Testing a local energy checked on a grid for a quadratic-plus-sextic potential on the line

(a) A particle on the line has H = −d²/dx² + V with V = 2x⁶ − x²/4 (ħ²/2m = 1). E₀ is its lowest energy. The ground state has no node, so work among even states. By symmetry all formulas are written for x > 0. Let C be the least value of Hξ/ξ at x = 1/2, 1 and 2, where ξ > 0 has −ξ′/ξ = 5x³/4 + 3x/4. Prove or refute the claim E₀ ≥ C.
(b) As in (a), with V = 2x⁶ − x²/2 and −ξ′/ξ = x³ + x.
(c) As in (a), with V = 2x⁶ − x².

Bounds are rounded outwards (lower ones down, upper ones up), and in the proof C is rounded towards E₀. Gaps and percentages come from the rounded numbers as printed.

(a) The local energy is 2x⁶ − x²/4 + (15x²/4 + 3/4) − (25x⁶/16 + 15x⁴/8 + 9x²/16) = 7x⁶/16 − 15x⁴/8 + 47x²/16 + 3/4, with the values
  x = 1/2: 7/1024 − 15/128 + 47/64 + 3/4 = 1407/1024
  x = 1: 7/16 − 15/8 + 47/16 + 3/4 = 9/4
  x = 2: 28 − 30 + 47/4 + 3/4 = 21/2
so C = 1407/1024 > 1.374. But as x → 0 it tends to 3/4, which is lower, so Barta's inequality with ξ does not give C.

Take ψ = (1 + 3x²/2)φ with φ = e^(−15x²/8), so that ψ′/φ = −45x³/8 − 3x/4. Averaging over the normalized φ², ⟨xⁿ⁺²⟩/⟨xⁿ⟩ = 2(n + 1)/15, so ⟨x²⟩ = 2/15, ⟨x⁴⟩ = 4/75, ⟨x⁶⟩ = 8/225, ⟨x⁸⟩ = 112/3375 and ⟨x¹⁰⟩ = 224/5625. Then
  norm = ⟨9x⁴/4 + 3x² + 1⟩ = 3/25 + 2/5 + 1 = 38/25
  kinetic = ⟨2025x⁶/64 + 135x⁴/16 + 9x²/16⟩ = 9/8 + 9/20 + 3/40 = 33/20
  potential = ⟨9x¹⁰/2 + 6x⁸ + 23x⁶/16 − 3x⁴/4 − x²/4⟩ = 112/625 + 224/1125 + 23/450 − 1/25 − 1/30 = 2003/5625
and E₀ ≤ (33/20 + 2003/5625)/(38/25) = 45137/34200 < 1.320. That is less than C, so the claim is false.

A valid lower bound. For real W(x), integrating ‖ψ′ + Wψ‖² by parts gives H = A†A + U, with A = d/dx + W and U = V + W′ − W² (W(0) = 0 leaves no boundary term). As A†A ≥ 0, E₀ ≥ inf U, and a number lies under U if the difference can be written with no negative term. With W = bx³ + ax, U = (2 − b²)x⁶ − 2abx⁴ + (−a² + 3b − 1/4)x² + a, and inf U is largest near a = 1.21 and b = 0.844. For W = 4x³/5 + 6x/5,
  W′ = 12x²/5 + 6/5 and W² = 16x⁶/25 + 48x⁴/25 + 36x²/25
  U = 34x⁶/25 − 48x⁴/25 + 71x²/100 + 6/5
  U − 6/5 = 34x⁶/25 − 48x⁴/25 + 71x²/100 = (34/25)x²(x² − 12/17)² + 11x²/340 ≥ 0
so E₀ ≥ 6/5 = 1.2.

So 1.200 ≤ E₀ ≤ 1.320, a gap of 9.0% of the zero-point energy (1.33). Numerically (uncertified) E₀ ≈ 1.2960. On the same scale the lower bound misses it by 7.2%, and the upper by 1.8%. C ≈ 1.3740 lies above the numerical E₀ by 5.9% of that scale.

(b) The local energy is 2x⁶ − x²/2 + (3x² + 1) − (x⁶ + 2x⁴ + x²) = x⁶ − 2x⁴ + 3x²/2 + 1, with the values
  x = 1/2: 1/64 − 1/8 + 3/8 + 1 = 81/64
  x = 1: 1 − 2 + 3/2 + 1 = 3/2
  x = 2: 64 − 32 + 6 + 1 = 39
so C = 81/64 > 1.265. But as x → 0 it tends to 1, which is lower, so Barta's inequality with ξ does not give C.

Take ψ = (1 + 3x²/2)φ with φ = e^(−7x²/4), so that ψ′/φ = −21x³/4 − x/2. Averaging over the normalized φ², ⟨xⁿ⁺²⟩/⟨xⁿ⟩ = (n + 1)/7, so ⟨x²⟩ = 1/7, ⟨x⁴⟩ = 3/49, ⟨x⁶⟩ = 15/343, ⟨x⁸⟩ = 15/343 and ⟨x¹⁰⟩ = 135/2401. Then
  norm = ⟨9x⁴/4 + 3x² + 1⟩ = 27/196 + 3/7 + 1 = 307/196
  kinetic = ⟨441x⁶/16 + 21x⁴/4 + x²/4⟩ = 135/112 + 9/28 + 1/28 = 25/16
  potential = ⟨9x¹⁰/2 + 6x⁸ + 7x⁶/8 − 3x⁴/2 − x²/2⟩ = 1215/4802 + 90/343 + 15/392 − 9/98 − 1/14 = 7499/19208
and E₀ ≤ (25/16 + 7499/19208)/(307/196) = 75023/60172 < 1.247. That is less than C, so the claim is false.

A valid lower bound. With W = bx³ + ax, U = (2 − b²)x⁶ − 2abx⁴ + (−a² + 3b − 1/2)x² + a, and inf U is largest near a = 1.15 and b = 0.874. For W = 9x³/10 + 23x/20,
  W′ = 27x²/10 + 23/20 and W² = 81x⁶/100 + 207x⁴/100 + 529x²/400
  U = 119x⁶/100 − 207x⁴/100 + 351x²/400 + 23/20
  U − 9/8 = 119x⁶/100 − 207x⁴/100 + 351x²/400 + 1/40 = (119/100)x²(x² − 7/8)² + (1/80)(x² − 43/32)² + 199/81920 ≥ 0
so E₀ ≥ 9/8 = 1.125.

So 1.125 ≤ E₀ ≤ 1.247, a gap of 9.2% of the zero-point energy (1.33). Numerically (uncertified) E₀ ≈ 1.2291. On the same scale the lower bound misses it by 7.8%, and the upper by 1.3%. C ≈ 1.2656 lies above the numerical E₀ by 2.7% of that scale.

(c) The local energy is 2x⁶ − x² + (15x²/4 + 3/4) − (25x⁶/16 + 15x⁴/8 + 9x²/16) = 7x⁶/16 − 15x⁴/8 + 35x²/16 + 3/4, with the values
  x = 1/2: 7/1024 − 15/128 + 35/64 + 3/4 = 1215/1024
  x = 1: 7/16 − 15/8 + 35/16 + 3/4 = 3/2
  x = 2: 28 − 30 + 35/4 + 3/4 = 15/2
so C = 1215/1024 > 1.186. But as x → 0 it tends to 3/4, which is lower, so Barta's inequality with ξ does not give C.

Take ψ = (1 + x²)φ with φ = e^(−3x²/2), so that ψ′/φ = −3x³ − x. Averaging over the normalized φ², ⟨xⁿ⁺²⟩/⟨xⁿ⟩ = (n + 1)/6, so ⟨x²⟩ = 1/6, ⟨x⁴⟩ = 1/12, ⟨x⁶⟩ = 5/72, ⟨x⁸⟩ = 35/432 and ⟨x¹⁰⟩ = 35/288. Then
  norm = ⟨x⁴ + 2x² + 1⟩ = 1/12 + 1/3 + 1 = 17/12
  kinetic = ⟨9x⁶ + 6x⁴ + x²⟩ = 5/8 + 1/2 + 1/6 = 31/24
  potential = ⟨2x¹⁰ + 4x⁸ + x⁶ − 2x⁴ − x²⟩ = 35/144 + 35/108 + 5/72 − 1/6 − 1/6 = 131/432
and E₀ ≤ (31/24 + 131/432)/(17/12) = 689/612 < 1.126. That is less than C, so the claim is false.

A valid lower bound. With W = bx³ + ax, U = (2 − b²)x⁶ − 2abx⁴ + (−a² + 3b − 1)x² + a, and inf U is largest near a = 1.01 and b = 0.935. For W = x³ + x,
  W′ = 3x² + 1 and W² = x⁶ + 2x⁴ + x²
  U = x⁶ − 2x⁴ + x² + 1
  U − 1 = x⁶ − 2x⁴ + x² = x²(x² − 1)² ≥ 0
so E₀ ≥ 1.

So 1.000 ≤ E₀ ≤ 1.126, a gap of 9.3% of the zero-point energy (1.36). Numerically (uncertified) E₀ ≈ 1.0908. On the same scale the lower bound misses it by 6.7%, and the upper by 2.6%. C ≈ 1.1865 lies above the numerical E₀ by 7.0% of that scale.